A moment bootstrap for the t–J model on the honeycomb lattice at n = 5/6

Spin-½ electrons move on an infinite two-dimensional lattice with sites A and B in each cell, and the operators c are projected so that no site is doubly occupied. Each cell's bonds, with the far end's cell offset in brackets, are A–B, B–A(1,0), B–A(0,1). Each site has three bonds.

  H = Σ_bonds [−t T_ij + J(S_i·S_j − (1/4) n_i n_j)],

with T_ij = Σ_σ (c†_iσ c_jσ + h.c.), n_i = n_i↑ + n_i↓ and S_i the spin at i. Here t = 1 and J = 0.3. There are n = 5/6 electrons per site, or 5/3 per cell, and e is the ground-state energy per site. Which families of operators raise the lower bound on e most?

Bounds on e are rounded outwards (lower ones down, upper ones up), and a tiny safety margin can shift even round values. Gaps and percentages come from the rounded bounds.

For any operators O_a, the matrix ⟨O_a† O_b⟩ is positive semidefinite. The expectation values (moments) of a ground state averaged over the symmetries of H obey this. So the least energy of all symmetric moments that do, and that have the given density, is a lower bound, which a sum of squares certifies. Sites are named by position, so B10 is site B of cell (1,0). The equation of motion
  [c↑(A11), H] = −[c↑(B01) + c↑(B10) + c↑(B11)] − 0.075 [n(B01) + n(B10) + n(B11)] c↑(A11) + 0.15([S(B01) + S(B10) + S(B11)]·σ c(A11))↑ + 0.5 n(A11) [c↑(B01) + c↑(B10) + c↑(B11)] − (S(A11)·σ [c(B01) + c(B10) + c(B11)])↑
suggests which O to try, with σ the Pauli matrices.

Positive density matrices on single bonds, kept throughout, give e ≥ −0.8001. At that optimum the amplitudes g = ⟨c†_i↑ c_j↑⟩ around a site have Σg² = 3 × 0.083² ≈ 0.021, within Pauli's limit ⟨n↑⟩(1 − ⟨n↑⟩) = 0.417 × 0.583 ≈ 0.243. Operators are taken from windows: those of radius 0 to 5, counted in bonds, around the sites A00 B00 hold 2, 6, 14, 24, 38 and 54 sites. Taking as O every c_i and c†_i in the largest window gains nothing at this precision. That optimum has Σg² = 3 × 0.083² ≈ 0.021. The site is empty, spin up or spin down with probabilities 0.1667, 0.41665 and 0.41665, and Cauchy–Schwarz limits Σg² to 0.1667 × 0.41665 ≈ 0.069.

Upper bounds come from trial states. Uncorrelated sites, filled at random, have energy −5/64. A Fermi sea with one fixed spin direction on each site in a doubled cell (a net spin of 0.17 per site, densities that differ by up to 0.35 on equivalent sites) gives e ≤ −0.4203. Separate strips holding 11/12 of the bonds, in matrix-product states of bond dimension 120, give e ≤ −0.5440. A gap is the distance from a lower bound to −0.5440, relative to the energy −5/64 + 0.5440 ≈ 0.4659 gained over the uncorrelated sites.

Each round now tries every remaining family and keeps the best. One-site operators fill the window of radius 4, and the others that of radius 3, which has 27 bonds. Here a pair i, j is a bond; a triple i, j, k is any three connected sites; l is two bonds from i; ñ_i = n_i − 2/3. Adjoints and all spin components are included. The 5-site ρ is the density matrix of the sites A01 B01 A10 B10 A11. Trials above a size limit were skipped. Each entry is the rise of the rounded lower bound, in percent of the distance 0.2561 from −0.8001 to the upper bound, and 0 stands for anything under 0.05.
family | new moments at first | round 1 | round 2 | round 3
{n_i, S_i, c†_i c_j} | 172 | 21.2 | 1.2 | 1.5
c_i c_j | 40 | 0 | 2.3 | 1.3
ñ_i c_j | 126 | 0 | 2.9 | 3.3
S_i c_j | 187 | 53.0 | kept | kept
ñ_i ñ_j c_k | 566 | 0 | 1.6 | not tried
c_i c_j c_k | 249 | 0 | 0 | 0.4
S_i c_l | 492 | 0 | 5.4 | kept
5-site ρ | 242 | 45.7 | 3.7 | 2.1
Once S_i c_j is in, the gain from S_i c_l grows from 0% to 5.4%. Once S_i c_j is in, the gain from ñ_i c_j grows from 0% to 2.9%. Most of what 5-site ρ offered in round 1 is also supplied by S_i c_j. Most of what {n_i, S_i, c†_i c_j} offered in round 1 is also supplied by S_i c_j.

In the ladder each row adds to those above it. The last columns are some uncertified means at one optimum. Sums and limits use their unrounded values.
added | moments | largest matrix | seconds for this solve alone | lower bound | gap | T_ij | S_i·S_j | n_i n_j | Σg² | its Cauchy–Schwarz limit
bonds only | 4 | 2 | <0.1 | −0.8001 | 55% | 0.333 | −0.500 | 0.667 | 0.021 | 0.069
c_i | 35 | 54 | <0.1 | −0.8001 | 55% | 0.333 | −0.500 | 0.667 | 0.021 | 0.069
S_i c_j | 222 | 108 | 0.8 | −0.6643 | 26% | 0.312 | −0.269 | 0.667 | 0.018 | 0.069
S_i c_l | 1040 | 204 | 16 | −0.6505 | 23% | 0.310 | −0.246 | 0.667 | 0.018 | 0.069
ñ_i c_j | 1423 | 258 | 29 | −0.6420 | 21% | 0.306 | −0.237 | 0.674 | 0.018 | 0.069
A spin with three neighbours has Σ_j S_i·S_j ≥ −1.25. In the row 'c_i', a site holds a spin with probability 0.833, which allows −1.041, yet the sum is −1.500. The later rows respect this to 0.01.

From the bound −0.6420 after round 3, leaving out S_i c_j costs 0.1581; c_i costs 0.0518; S_i c_l costs 0.0148; ñ_i c_j costs 0.0085.

The gap 0.0980 of the best bound splits among the terms of H by the difference of their uncertified means:
term | coefficient per site | mean in the bound | in the best trial state | part of the gap
T_ij | −1.5 | 0.306 | 0.256 | 0.075
S_i·S_j | 0.45 | −0.237 | −0.185 | 0.023
n_i n_j | −0.1125 | 0.674 | 0.678 | −0.0005

Result: −0.6420 ≤ e ≤ −0.5440, a gap of 21%. The best mean-field energy found, −0.4203, is too high by 0.1237 to 0.2217.